Two atoms in a one-dimensional trap with a point barrier

Atoms A and B of masses 2 and 1 move on a continuous line, each in a harmonic trap with ħ = ω = 1, at whose centre sits a fixed point barrier C. Pairs repel by gδ(x − x′), with g(AB) = 0.5, g(AC) = 1 and g(BC) = 5. E is the lowest level of even parity.

Bounds are rounded outwards (lower ones down, upper ones up). Gaps come from the printed numbers.

In mass-scaled coordinates this is a plane oscillator, where a pair of reduced mass μ makes a δ line of strength γ = g√μ: 0.5√(2/3) = 0.40825 for AB, 1√2 = 1.4142 for AC and 5√1 = 5.0000 for BC. Each ordering fills a wedge of angle φ, with cos²φ = (2/3) × 2/2² = 1/3 (54.736°) for BAC, cos²φ = (2/3) × 1/1² = 2/3 (35.264°) for ABC and φ = 90° for ACB. Free levels are 1, 3, 3, 3, 5, 5, 5, 5, …, and hard cores on all three pairs give 1 + 180°/90.000° in ACB, so 1 ≤ E ≤ 3.

In the free state with (0, 0) quanta along and across AB, √π V = 0.40825 + 1.4142 + 5.0000 ≈ 6.822, so first order estimates 1 + 6.822/√π = 4.849, beyond even the hard-core value.

Weinstein weakens each line by letting it act on only n Hermite modes. With G their free resolvent, each negative eigenvalue of 1/γ + G(ε) is a level lifted above ε. Take ε = 2.16 and the mode exp(−x²/2), which leaves 1.66 for the motion across. On one line G = Γ(−0.58)/2Γ(−0.08) = 0.1382. Between lines √π G = Σⱼ C(2j, j) 4⁻ʲ cos²ʲφ/(2j + 1 − ε):
AB and AC: −1/1.16 + (1/6)/0.84 + (1/24)/2.84 + (5/432)/4.84 + (35/10368)/6.84 + …, so the whole series gives G = −0.3644
AB and BC: −1/1.16 + (1/3)/0.84 + (1/6)/2.84 + (5/54)/4.84 + (35/648)/6.84 + …, so G = −0.2098
AC and BC: −1/1.16, so G = −0.4864.
On AB, AC and BC, 1/γ + G = [[2.4495 + 0.1382, −0.3644, −0.2098], [−0.3644, 0.7071 + 0.1382, −0.4864], [−0.2098, −0.4864, 0.2000 + 0.1382]], with eigenvalues −0.0097, 1.11 and 2.67. Of one free level under 2.16, none can stay, so E ≥ 2.16. At 2.21, [[2.631, −0.337, −0.175], [−0.337, 0.889, −0.466], [−0.175, −0.466, 0.382]] lifts zero of one, too few.

Rayleigh–Ritz with polynomials in each wedge's polar coordinates gives upper bounds. Gaps are relative to the shift from 1, about 1.38.
n | trial functions | lower | upper | gap | time
1 | 7 | 2.16 | 2.43 | 20% | 0.15 s
2 | 19 | 2.359 | 2.386 | 2.0% | 0.13 s
4 | 61 | 2.3795 | 2.3845 | 0.36% | 0.16 s
8 | 127 | 2.3831 | 2.3845 | 0.10% | 0.28 s
16 | 271 | 2.38404 | 2.38442 | 0.028% | 0.60 s
32 | 433 | 2.38429 | 2.38442 | 0.0094% | 1.6 s
So 2.38429 ≤ E ≤ 2.38442. Eight modes give 2.282 without AB (whose trial ⟨V⟩ is 0.072), 1.884 without AC (whose trial ⟨V⟩ is 0.284) and 1.655 without BC (whose trial ⟨V⟩ is 0.156).

The same methods enclose the other low levels of this symmetry.
level | free | bounds (lower at n = 8) | all cores hard
second | 3 | [3.146325, 3.146353] | 1 + 180°/54.736° ≈ 4.289 in BAC
third | 3 | [4.224408, 4.224447] | 3 + 180°/90.000° ≈ 5.000 in ACB
fourth | 3 | [4.2629, 4.2664] | 1 + 360°/90.000° ≈ 5.000 in ACB
fifth | 5 | [5.047422, 5.047423] | 1 + 180°/35.264° ≈ 6.104 in ABC
sixth | 5 | [5.134328, 5.134380] | 3 + 180°/54.736° ≈ 6.289 in BAC

Scaling all couplings:
g(AB), g(AC), g(BC) | lower at n = 16 | upper
0.05, 0.1, 0.5 | 1.328745 | 1.328756
0.25, 0.5, 2.5 | 2.01562 | 2.01585
1, 2, 10 | 2.69128 | 2.69165
5, 10, 50 | 2.94783 | 2.94801